Sharing the kinetic energy among the terms of the potential 0.5 ln r + r⁶

In the continuum in three dimensions, H = −∇² + V(r) (ħ = 1, mass ½), with V(r) = 0.5 ln r + r⁶. Bound the lowest level E for ℓ = 0, ℓ = 2 and ℓ = 4 by splitting H into two one-term problems. Errors, in brackets, are relative to the kinetic energy.

Bounds are rounded outwards (lower ones down, upper ones up), and the scaled levels ε are rounded down. Errors come from the printed numbers.

Give each term a share x of T = −∇². The lowest level of a sum is at least the sum of the lowest levels, which by scaling are 0.5[ε − ½ ln(0.5/x)] for 0.5 ln r and x^(3/4) ε for r⁶. Each ε is the level for coefficients of unit size. It depends on λ, where the centrifugal term is (λ² − ¼)/r². Validated node counts bound ε from below. The best shares make ⟨T⟩ equal in the pieces' own ground states. Next, λ²/r² can have its own shares y, so that a piece's kinetic part is proportional to x(−d²/dr² − 1/(4r²)) + yλ²/r², and its own λ is λ√(y/x). The best y make the pieces agree on ⟨1/r²⟩ too. Moments are uncertified, as is a piece's slack, which is its energy in the true state minus its lowest level. Errors are measured from the middle of the true level's interval.

For ℓ = 0, λ = 0.5, and the true level has 4.1734 < E < 4.1735, ⟨T⟩ ≈ 3.32 and ⟨1/r²⟩ ≈ 3.88. With ε = 1.04433 and 4.33859, equal shares give 0.522 + 2.580, or E ≥ 3.10 (32%), and ⟨T⟩ ≈ 0.500 and 3.87. Shares 0.0753 and 0.9247 give 0.0489 + 4.0912, or E ≥ 4.140 (1.0%), with ⟨T⟩ ≈ 3.32 and 3.32, and ⟨1/r²⟩ ≈ 5.40 and 3.77. With both kinds of share:
term | x | y | own λ | ε | level | ⟨1/r²⟩ | share of slack
0.5 ln r | 0.05 | 0.136 | 0.82462 | 1.27893 | 0.0638 | 3.91 | 95%
r⁶ | 0.95 | 0.864 | 0.47683 | 4.25316 | 4.0926 | 3.91 | 5%
This sums to E ≥ 4.156 (0.53%), so y removes 48% of the error. The radial function exp(−½(r/b)²) has ⟨H⟩ ≈ 1.5/b² + 0.00912249 + 0.5 ln b + 13.125b⁶. At b = 0.658 that is 3.464 − 0.200 + 1.065, so E ≤ 4.33 (4.7%). The radial function exp(−½(r/b)^2.6) has ⟨H⟩ ≈ 2.23058/b² − 0.0671469 + 0.5 ln b + 3.41934b⁶. At b = 0.818 that is 3.3336 − 0.1676 + 1.0244, so E ≤ 4.191 (0.53%).

For ℓ = 2, λ = 2.5, and the true level has 13.37979 < E < 13.37980, ⟨T⟩ ≈ 10.1 and ⟨1/r²⟩ ≈ 1.06. With ε = 2.0133 and 13.3541, equal shares give 1.01 + 7.94, or E ≥ 8.9 (44%), and ⟨T⟩ ≈ 0.500 and 11.9. Shares 0.0248 and 0.9752 give 0.2557 + 13.1049, or E ≥ 13.360 (0.20%), with ⟨T⟩ ≈ 10.1 and 10.1, and ⟨1/r²⟩ ≈ 1.25 and 1.05. With both kinds of share:
term | x | y | own λ | ε | level | ⟨1/r²⟩
0.5 ln r | 0.0097 | 0.0327 | 4.5902 | 2.51426 | 0.27151 | 1.06
r⁶ | 0.9903 | 0.9673 | 2.4708 | 13.2016 | 13.10544 | 1.06
This sums to E ≥ 13.3769 (0.029%), so y removes 85% of the error. The radial function r² exp(−½(r/b)^2.7) has ⟨H⟩ ≈ 6.40561/b² + 0.13844 + 0.5 ln b + 12.8216b⁶. At b = 0.797 that is 10.0843 + 0.0250 + 3.2862, so E ≤ 13.396 (0.16%).

For ℓ = 4, λ = 4.5, and the true level has 25.14654 < E < 25.14655, ⟨T⟩ ≈ 18.8 and ⟨1/r²⟩ ≈ 0.716. With ε = 2.49711 and 25.0415, equal shares give 1.25 + 14.89, or E ≥ 16.1 (48%), and ⟨T⟩ ≈ 0.500 and 22.3. Shares 0.0133 and 0.9867 give 0.3418 + 24.7913, or E ≥ 25.133 (0.072%), with ⟨T⟩ ≈ 18.8 and 18.8, and ⟨1/r²⟩ ≈ 0.801 and 0.715. With both kinds of share:
term | x | y | own λ | ε | level | ⟨1/r²⟩
0.5 ln r | 0.0044 | 0.0159 | 8.5543 | 3.07259 | 0.35304 | 0.717
r⁶ | 0.9956 | 0.9841 | 4.4739 | 24.8745 | 24.79237 | 0.716
This sums to E ≥ 25.1454 (0.0061%), so y removes 92% of the error. The radial function r⁴ exp(−½(r/b)^2.8) has ⟨H⟩ ≈ 11.8933/b² + 0.22065 + 0.5 ln b + 24.70615b⁶. At b = 0.794 that is 18.86520 + 0.10531 + 6.19053, so E ≤ 25.162 (0.082%).